Checking a proposed bound for the Majorana–Hubbard model on a graph of six sites and ten bonds

The γᵢ are Hermitian, with γᵢγⱼ + γⱼγᵢ = 2δᵢⱼ, and act on 8 states, of both fermion parities. A string is a Hermitian product such as iγ₁γ₂, and squares to 1. A bound on the lowest eigenvalue E₀ is claimed by adding the numbered lines. Is the proof sound, and is the claim true?
  (a) H = 2iγ₁γ₂ + 2iγ₂γ₃ + 2iγ₂γ₄ + 3iγ₂γ₅ + 3iγ₂γ₆ + 3iγ₃γ₅ + 3iγ₃γ₆ + 3iγ₄γ₅ + 3iγ₄γ₆ + 2iγ₅γ₆ − 2γ₂γ₃γ₅γ₆
    (1) 2iγ₂γ₃ + 2iγ₅γ₆ − 2γ₂γ₃γ₅γ₆ ≥ −2, as the strings commute, and their product keeps the three terms from all being negative
    (2) 2iγ₁γ₂ + 2iγ₂γ₄ ≥ −2√2, as these anticommute
    (3) iγ₂γ₅ + 3iγ₃γ₅ + 3iγ₄γ₅ ≥ −√19, as these anticommute
    (4) 3iγ₂γ₆ + 3iγ₃γ₆ + 3iγ₄γ₆ ≥ −3√3, as these anticommute
    Claim: E₀ ≥ −2 − 2√2 − 3√3 − √19
  (b) H = 3iγ₁γ₂ + 2iγ₂γ₃ + 2iγ₂γ₄ − 2iγ₂γ₅ + 2iγ₂γ₆ + 3iγ₃γ₅ + 3iγ₃γ₆ + 2iγ₄γ₅ + 2iγ₄γ₆ + 3iγ₅γ₆ + 3γ₁γ₂γ₃γ₅ + 3γ₁γ₂γ₄γ₅ + γ₂γ₃γ₅γ₆
    (1) 3iγ₁γ₂ + 2iγ₂γ₄ − 2iγ₂γ₅ ≥ −3, as when one string is ±1 the rest have mean 0
    (2) 2iγ₂γ₃ + 3iγ₃γ₅ + 3γ₁γ₂γ₄γ₅ ≥ −√22, as these anticommute
    (3) 3γ₁γ₂γ₃γ₅ + 2iγ₂γ₆ + 3iγ₃γ₆ + 3iγ₅γ₆ ≥ −3, as when one string is ±1 the rest have mean 0
    (4) 2iγ₄γ₅ + 2iγ₄γ₆ + γ₂γ₃γ₅γ₆ ≥ −2, as when one string is ±1 the rest have mean 0
    Claim: E₀ ≥ −8 − √22

Proved bounds are rounded outwards (lower ones down, upper ones up). Percentages come from the rounded numbers as printed.

(a) Line by line:
(1) (iγ₂γ₃)(iγ₅γ₆) = −γ₂γ₃γ₅γ₆, so when the first two terms are negative the third is positive. The cheapest term to give up leaves −2.
(2) (2iγ₁γ₂ + 2iγ₂γ₄)² = 8, so the minimum is −2√2.
(3) (iγ₂γ₅ + 3iγ₃γ₅ + 3iγ₄γ₅)² = 19, so the minimum is −√19.
(4) (3iγ₂γ₆ + 3iγ₃γ₆ + 3iγ₄γ₆)² = 27, so the minimum is −3√3.
The left sides add up to H − (2iγ₂γ₅), not to H. With the missing term bounded by its size, the argument proves only E₀ ≥ −2 − 2√2 − √19 − 3√3 − 2 = −4 − 2√2 − 3√3 − √19 ≥ −16.3835, against the claimed −2 − 2√2 − 3√3 − √19 ≈ −14.3835.

For an upper bound, start from the state with iγ₁γ₂ = iγ₄γ₅ = iγ₃γ₆ = −1. With c = cos θ and s = sin θ, U = exp(iθG/2) has U†PU = cP + i·sPG if P anticommutes with G. Apply U in turn for
  G = iγ₂γ₄, c₁ = 21/29, s₁ = −20/29
  G = iγ₁γ₄, c₂ = 12/13, s₂ = −5/13
Only products of the fixed strings have nonzero means in the starting state, so ⟨iγ₁γ₂⟩ = ⟨iγ₄γ₅⟩ = −c₁c₂ = −252/377, ⟨iγ₂γ₃⟩ = ⟨iγ₂γ₆⟩ = ⟨iγ₃γ₅⟩ = ⟨iγ₄γ₆⟩ = ⟨iγ₅γ₆⟩ = 0, ⟨iγ₂γ₄⟩ = c₁s₂ = −105/377, ⟨iγ₂γ₅⟩ = s₁ = −20/29, ⟨iγ₃γ₆⟩ = −1, ⟨γ₂γ₃γ₅γ₆⟩ = −s₁ = 20/29. This gives ⟨H⟩ = 2·(−252/377) + 2·(−105/377) + 3·(−20/29) + 3·(−1) + 3·(−252/377) − 2·(20/29) = −3901/377 ≤ −10.3474. That does not contradict the claim.

On any set of mutually anticommuting strings P, Σ⟨P⟩² ≤ 1, because the operator Σ⟨P⟩P has the mean Σ⟨P⟩² and squares to that same number. These inequalities can be added with weights. The weighted sets
  2 × {iγ₁γ₂, iγ₂γ₃, iγ₂γ₄, iγ₂γ₅, iγ₂γ₆}
  1 × {iγ₂γ₃, iγ₃γ₅, iγ₃γ₆}
  2 × {iγ₂γ₅, iγ₃γ₅, iγ₄γ₅, iγ₅γ₆}
  2 × {iγ₂γ₆, iγ₃γ₆, iγ₄γ₆, iγ₅γ₆}
  2 × {iγ₂γ₄, iγ₄γ₅, iγ₄γ₆, γ₂γ₃γ₅γ₆}
add up to 2⟨iγ₁γ₂⟩² + 3⟨iγ₂γ₃⟩² + 4⟨iγ₂γ₄⟩² + 4⟨iγ₂γ₅⟩² + 4⟨iγ₂γ₆⟩² + 3⟨iγ₃γ₅⟩² + 3⟨iγ₃γ₆⟩² + 4⟨iγ₄γ₅⟩² + 4⟨iγ₄γ₆⟩² + 4⟨iγ₅γ₆⟩² + 2⟨γ₂γ₃γ₅γ₆⟩² ≤ 9. By Cauchy–Schwarz, with each squared coupling divided by its coefficient in that sum,
  ⟨H⟩² ≤ 9·(4/2 + 4/3 + 4/4 + 9/4 + 9/4 + 9/3 + 9/3 + 9/4 + 9/4 + 4/4 + 4/2) = 201,
so E₀ ≥ −√201 ≥ −14.1775. The claim is true, though its proof was not sound.

Hence −14.1775 ≤ E₀ ≤ −10.3474, a gap of 37% of the trial energy's depth below the spectrum's mean (at 0). Numerically (uncertified) E₀ ≈ −10.5386, so the lower bound has 95% of the slack.

(b) Line by line:
(1) (3iγ₁γ₂ + 2iγ₂γ₄ − 2iγ₂γ₅)² = 17, so the minimum is −√17, not −3. It is reached where no one string is ±1.
(2) (2iγ₂γ₃ + 3iγ₃γ₅ + 3γ₁γ₂γ₄γ₅)² = 22, so the minimum is −√22.
(3) (3γ₁γ₂γ₃γ₅ + 2iγ₂γ₆ + 3iγ₃γ₆ + 3iγ₅γ₆)² = 31, so the minimum is −√31, not −3. It is reached where no one string is ±1.
(4) (2iγ₄γ₅ + 2iγ₄γ₆ + γ₂γ₃γ₅γ₆)² = 9, so the minimum is −3, not −2. It is reached where no one string is ±1.
The left sides add up to H. With lines (1), (3) and (4) corrected, the argument proves only E₀ ≥ −√17 − √22 − √31 − 3 = −3 − √17 − √22 − √31 ≥ −17.3813, against the claimed −8 − √22 ≈ −12.6904.

For an upper bound, start from the state with iγ₁γ₄ = iγ₃γ₆ = −1, iγ₂γ₅ = 1. Apply U in turn for
  G = γ₂γ₃γ₄γ₆, c₁ = 3/5, s₁ = 4/5
  G = iγ₅γ₆, c₂ = 15/17, s₂ = −8/17
  G = γ₁γ₂γ₄γ₆, c₃ = 15/17, s₃ = −8/17
  G = γ₃γ₄γ₅γ₆, c₄ = 12/13, s₄ = 5/13
Then ⟨iγ₁γ₂⟩ = −s₁ = −4/5, ⟨iγ₂γ₃⟩ = c₁c₂s₃c₄ = −864/3757, ⟨iγ₂γ₄⟩ = −c₁s₄ = −3/13, ⟨iγ₂γ₅⟩ = c₁c₂c₃c₄ = 1620/3757, ⟨iγ₂γ₆⟩ = c₁s₂c₄ = −288/1105, ⟨iγ₃γ₅⟩ = s₂ = −8/17, ⟨iγ₃γ₆⟩ = ⟨γ₁γ₂γ₄γ₅⟩ = −c₂c₃ = −225/289, ⟨iγ₄γ₅⟩ = −s₁c₂c₃ = −180/289, ⟨iγ₄γ₆⟩ = −s₁s₂ = 32/85, ⟨iγ₅γ₆⟩ = c₂s₃ = −120/289, ⟨γ₁γ₂γ₃γ₅⟩ = s₁s₂ = −32/85, ⟨γ₂γ₃γ₅γ₆⟩ = −c₁c₄ = −36/65. This gives ⟨H⟩ = 3·(−4/5) + 2·(−864/3757) + 2·(−3/13) − 2·(1620/3757) + 2·(−288/1105) + 3·(−8/17) + 3·(−225/289) + 2·(−180/289) + 2·(32/85) + 3·(−120/289) + 3·(−32/85) + 3·(−225/289) − 36/65 ≤ −14.2098. That is below the claimed bound, so the claim is false.

Hence −17.3813 ≤ E₀ ≤ −14.2098, a gap of 22% of the trial energy's depth below the spectrum's mean (at 0). Numerically E₀ ≈ −14.3642, so the lower bound has 95% of the slack.